Two-dimensional He⁺ in a trap and in an electric field of 2500: a lower bound from the local energy, built term by term

An electron moves in the xz plane at distance r from a nucleus of charge 2 fixed at the origin. A harmonic trap of frequency 150 is centred on the origin. An electric field of 2500 is parallel to z. E is the ground-state energy. In atomic units
  H = −∇²/2 + V, with V = −2/r + 2500z + 11250r².
A large variational calculation gives E ≈ −11.5864 (computed). The task is to prove a lower bound without a basis set.

The configurations are |z| ≤ r. The lowest state is unique and has no nodes, so it is a function of r and z. With Δ = ∇²,
  |∇r|² = 1, |∇z|² = 1, ∇r·∇z = z/r, Δr = 1/r, Δz = 0.

The local energy of φ = exp(−S) is
  W = Hφ/φ = V + ΔS/2 − |∇S|²/2.
For any state ψ of this form, integration by parts gives ⟨ψ|H − W|ψ⟩ = ∫|∇ψ − ψ∇φ/φ|²/2 ≥ 0, so E ≥ inf W (Barta's inequality). Here S must be finite inside the region. It may have cusps, but no kink across a line, which would add a delta function to W. W is concave in the coefficients of S, so optimizing them is a convex problem with one constraint for each configuration, and only a few constraints are active. Adding a multiple of f to S changes W at the rate Δf/2 − ∇S·∇f. It can raise the best bound by at most its coefficient times the sum of these rates, weighted by the active constraints' Lagrange multipliers. Limits are for ε → 0⁺. Where W diverges, the constraint is that its leading coefficient is not negative, and the rates are those of that coefficient. The rates use the printed coefficients. Multipliers and optimized values are only computed. The multipliers add up to 1, apart from those where W diverges, and negligible ones are left out. “Proved” means that W ≥ the bound, with its denominators cleared, was verified rigorously for all configurations by Bernstein subdivision. Proved bounds are rounded down, and the gaps and their percentages come from the bounds and E as printed.

Start with S = αr + βz, for which
  W = (α − 4)/(2r) − α²/2 − β²/2 − αβz/r + 2500z + 11250r².
With β = 12 and α = 14, E ≥ −99 is proved, which leaves a gap of 87 to the computed E.
At the optimum, the active constraints are:
  (1) r = 0.126, z = −0.126 (along −z): multiplier 0.91
  (2) r = 0.04, z = 0.04 (along +z): W = −α²/2 − αβ − β²/2 + 25α/2 + 68, multiplier 0.09
Constraint (1) lies on r = ℓ, z = −ℓ for some ℓ, where
  W = (α − 4)/(2ℓ) − (α − β)²/2 − 2500ℓ + 11250ℓ².

Each new term comes from a scan of simple ones, with constants sized from the variational wave function. Every candidate in turn is added, with all the coefficients roughly optimized, and one is picked by how much of the gap it closes, with a penalty for a long Δf. The other candidates shown are sampled afterwards, favouring those that gain, but leaving out any that beat it or nearly tie. Pairs of the candidates shown are tried too, though some may be skipped. A pair is kept only if it looks clearly better than those tried that include the term picked and have no tiny coefficient. The search also tries dropping a term that it added earlier, or changing any constant in it. These tries are reported only when they are adopted.

Round 1. About 55 candidates are tried for a term γf, including these:
  f = r²/(0.3 + r), Δf = 4/(0.3 + r) − 5r/(0.3 + r)² + 2r²/(0.3 + r)³.
  f = z/(0.3 + r), Δf = 2z/(0.3 + r)³ − 3z/(r(0.3 + r)²).
  f = r², Δf = 4.
  f = ln(0.05 + r²), Δf = 80/(1 + 20r²)².
  f = ln(0.05 + r + z), Δf = 1/(r(0.05 + r + z)) − 2/(0.05 + r + z)² − 2z/(r(0.05 + r + z)²).
One more from the sample is left out, because its weighted sum of rates is unreliable.
With all the coefficients optimized again:
  f | rates at (1), (2) | weighted sum | best γ | bound
  r²/(0.3 + r) | 2.2, −0.70 | 1.9 | 28 | −56
  z/(0.3 + r) | 9.9, −79 | 1.9 | 3.8 | −92
  r² | 1.5, −0.08 | 1.4 | 58 | −35
  ln(0.05 + r²) | 15, −2.8 | 13 | 3.7 | −60
  ln(0.05 + r + z) | 79, −420 | 34 | 0.25 | −92
Keep r², so that S = αr + βz + γr².
With γ = 60, β = 14 and α = 4.1, E ≥ −36 is proved, which leaves a gap of 24.
At the optimum, the active constraints are:
  (1) r = 0.155, z = −0.155 (along −z): multiplier 0.71
  (2) r = 0.0155, z = 0.0155 (along +z): multiplier 0.29
Constraint (2) lies on r = ℓ, z = ℓ for some ℓ, where
  W = (α − 4)/(2ℓ) + 2γ + 2500ℓ + 11250ℓ² − (α + β + 2γℓ)²/2.

Round 2. About 55 candidates are tried for a term δf, including these:
  f = 1/(0.2 + r − z), Δf = −1/(r(0.2 + r − z)²) + 4/(0.2 + r − z)³ − 4z/(r(0.2 + r − z)³).
  f = z³/(0.05 + r)², Δf = 6z/(0.05 + r)² − 14z³/(r(0.05 + r)³) + 6z³/(0.05 + r)⁴.
  f = z/(1/200 + r²), Δf = 8r²z/(1/200 + r²)³ − 8z/(1/200 + r²)².
  f = z²/r, Δf = 2/r − 3z²/r³.
  f = z³/r², Δf = 6z/r² − 8z³/r⁴.
One more from the sample is left out, because its weighted sum of rates is unreliable.
With all the coefficients optimized again:
  f | rates at (1), (2) | weighted sum | best δ | bound
  1/(0.2 + r − z) | 85, −810 | −170 | −0.17 | −13.5
  z³/(0.05 + r)² | 9.5, 2.6 | 7.5 | 1.2 | −27.3
  z/(1/200 + r²) | −70, −5600 | −1700 | −0.014 | −23.9
  z²/r | −12, −52 | −24 | −0.62 | −27.6
  z³/r² | 15, −84 | −14 | −0.11 | −33.4
Keep 1/(0.2 + r − z), so that S = αr + βz + γr² + δ/(0.2 + r − z).
With δ = −0.165, γ = 75, β = 16.7 and α = −0.12, E ≥ −13.58 is proved, which leaves a gap of 2.0.
At the optimum, the active constraints are:
  (1) r = 0.1206, z = −0.1094 (at 155° to +z): multiplier 0.55
  (2) r = 0.1276, z = −0.0904 (at 135° to +z): multiplier 0.45
  (3) r = ε, z = ε (at the origin, along +z): εW → α/2 − 25δ/2 − 2, multiplier 4.9
  (4) r = 2/ε, z = 0 (far away, at 90° to +z): ε²W → 45000 − 8γ², multiplier 0.00032

Round 3. About 50 candidates are tried for a term ηf, including these:
  f = 1/(1/200 + r + z), Δf = −1/(r(1/200 + r + z)²) + 4/(1/200 + r + z)³ + 4z/(r(1/200 + r + z)³).
  f = z/(0.3 + r).
  f = z³/r, Δf = 6z/r − 5z³/r³.
  f = 1/(0.5 + r − z), Δf = −1/(r(0.5 + r − z)²) + 4/(0.5 + r − z)³ − 4z/(r(0.5 + r − z)³).
  f = ln(1/200 + r²), Δf = 800/(1 + 200r²)².
With all the coefficients optimized again:
  f | rates at (1), (2), (3), (4) | weighted sum | best η | bound
  1/(1/200 + r + z) | 40000, 11000, −20000, 0 | −71000 | −0.00000092 | −13.49
  z/(0.3 + r) | 6.5, −3.5, 0, 0 | 2 | 0.53 | −12.79
  z³/r | −0.87, −1.9, 0, 0 | −1.3 | no gain (meaning under about 1% of what is left to gain)
  1/(0.5 + r − z) | 13, 16, −2, 0 | 4.6 | 0.37 | −12.45
  ln(1/200 + r²) | −30, −83, 0, 0 | −54 | −0.031 | −12.18
Keep ln(1/200 + r²), so that S = αr + βz + γr² + δ/(0.2 + r − z) + η ln(1/200 + r²).
With η = −0.031, δ = −0.141, γ = 74.4, β = 16.62 and α = 0.48, E ≥ −12.2 is proved, which leaves a gap of 0.61.
At the optimum, the active constraints are:
  (1) r = 0.131, z = −0.131 (along −z): multiplier 0.67
  (2) r = 0.025, z = −0.011 (at 116° to +z): multiplier 0.17
  (3) r = 0.178, z = −0.062 (at 110° to +z): multiplier 0.16

Round 4. About 45 candidates are tried for a term ζf, including these:
  f = ln(0.05 + r²).
  f = z/(0.3 + r).
  f = ln(0.02 + r²), Δf = 200/(1 + 50r²)².
  f = z³/(0.3 + r), Δf = 6z/(0.3 + r) − 7z³/(r(0.3 + r)²) + 2z³/(0.3 + r)³.
With all the coefficients optimized again:
  f | rates at (1), (2), (3) | weighted sum | best ζ | bound
  ln(0.05 + r²) | 5.4, 39, −80 | −2.6 | −0.044 | −12.12
  z/(0.3 + r) | 13.4, −28.7, −17.5 | 1.3 | 0.066 | −12.14
  ln(0.02 + r²) | −1.40, 93.4, −136 | −6.8 | −0.035 | −12.06
  z³/(0.3 + r) | −0.15, −0.11, −0.55 | −0.21 | −0.58 | −12.11
Keep ln(0.02 + r²), so that S = αr + βz + γr² + δ/(0.2 + r − z) + η ln(1/200 + r²) + ζ ln(0.02 + r²).
With ζ = −0.04, η = −0.022, δ = −0.133, γ = 74.5, β = 16.586 and α = 0.677, E ≥ −12.08 is proved, which leaves a gap of 0.49.

In all, S = 0.677r + 16.586z + 74.5r² − 0.133/(0.2 + r − z) − 0.022 ln(0.005 + r²) − 0.04 ln(0.02 + r²)
gives E ≥ −12.08. The gap is 0.56% of the first one. Optimized, all the terms give −12.06, and leaving out one that was added earlier would give:
  without r²: −57
  without 1/(0.2 + r − z): −26.7
  without ln(1/200 + r²): −12.55